A strict-correlation bound on the ground state of five electrons hopping on 6 sites of a square lattice

A finite lattice model has five spin-½ electrons, at most two per site. The sites are A (1,0), B (0,1), C (1,1), D (2,1), E (0,2), F (1,2):

    A
  B C D
  E F

The softened Coulomb pair energy 200/√(r² + 1) is rounded to w = 141, 115, 89, 82 at squared distances r² = 1, 2, 4, 5. A pair on one site has w = 200. An attraction −w to each of A, B and C (−200 on the site itself) gives the rounded site energies v = A −456, B −456, C −482, D −345, E −338, F −345. With n_i counting the particles on site i, the Hamiltonian is Ĥ = T + Σ v_i n_i + W, where W is the total repulsion and T hops with amplitude −t = −15 along the bonds AC, BC, BE, CD, CF, EF. E₀ is its lowest eigenvalue.

Bounds are rounded outwards (lower ones down, upper ones up). Gaps come from the printed numbers.

The pair energies are
    A   B   C   D   E   F
A 200 115 141 115  82  89
B     200 141  89 141 115
C         200 141 115 141
D             200  82 115
E                 200 141
F                     200

Upper bounds. Without hopping, a best configuration (list of occupied sites) is AABCE, with repulsion 200 + 115 + 141 + 82 + 115 + 141 + 82 + 141 + 141 + 115 = 1273 and site energy −2188, so E₀ ≤ −915. A trial vector from diagonalizing 300 states of least |S_z| gives E₀ ≤ −974.38, with ⟨n⟩ = A 1.54, B 1.20, C 0.70, D 0.78, E 0.65, F 0.13. Gaps are relative to the 59.38 that hopping gains.

Lower bounds. For any potential u, Ĥ = (T + Σ (v_i + u_i) n_i) + (W − Σ u_i n_i). The first part describes free fermions, and is at least the sum of its lowest filled levels, which are rounded down here. The second is classical, and is at least its minimum over the 126 configurations.
1. Take u = 0. The filled levels sum to −2·496.44 − 2·457.01 − 445.73 = −2352.63. The classical minimum is 1084, at ABDEF. So E₀ ≥ −1268.63 (gap 496%).
2. Take u = −v, which leaves bare hopping. The filled levels sum to −2·34.33 − 2·13.12 + 0.00 = −94.90. The classical minimum is 1273 − 2188 = −915, at AABCE (tied with AABDE and ABCDE). So E₀ ≥ −1009.90 (gap 60%).
3. Take the mean field of the trial occupations, Σ_{j≠i} w_ij ⟨n_j⟩ + 100⟨n_i⟩, rounded and shifted: u = (22, 49, 136, 6, 0, 45). The filled levels sum to −2·436.87 − 2·413.32 − 355.99 = −2056.37. The classical minimum is 1202 − 258 = 944, at ABCDF. So E₀ ≥ −1112.37 (gap 232%).
4. Maximize over u, which is Kohn–Sham theory with the strictly correlated functional, and round: u = (115, 108, 144, 10, 0, 20). The filled levels sum to −2·373.15 − 2·352.29 − 338.00 = −1788.88. The classical minimum is 1287 − 502 = 785, at AABCF (tied with ABCDE). So E₀ ≥ −1003.88 (gap 50%).

Before u is rounded, mixtures of the free ground states and of the classical minima share one density, A 1.18, B 1.00, C 1.00, D 0.82, E 0.82, F 0.18 (uncertified). The determinant of the filled levels is itself a trial state, with energy at most −940.4. The gap of 29.50 has two sources: the trial vector lies 12.54 above step 4's sum of levels and 16.96 above its classical minimum. Eight of the vector's likeliest configurations are
configuration | repulsion W | Σu | W − Σu above its minimum | probability
ABCDE | 1162 | 377 | 0 | 0.218
AABDE | 1136 | 348 | 3 | 0.203
ABBCD | 1287 | 485 | 17 | 0.105
AABCE | 1273 | 482 | 6 | 0.098
AABBD | 1268 | 456 | 27 | 0.085
AABDF | 1157 | 368 | 4 | 0.045
ABCCE | 1332 | 511 | 36 | 0.037
AABCF | 1287 | 502 | 0 | 0.024

Changing the hopping, with u optimized anew and each gap relative to that hopping's gain:
t | E₀ ≥, with u = 0 | E₀ ≥, best u | E₀ ≤ | gap
3 | −1249.1 | −932.04 | −922.68 | 122%
8 | −1254.9 | −961.84 | −941.87 | 74%
15 | −1268.7 | −1003.88 | −974.38 | 50%
30 | −1311.9 | −1094.05 | −1053.09 | 30%
80 | −1536.0 | −1395.88 | −1343.46 | 12%
300 | −2858.2 | −2766.27 | −2708.26 | 3.2%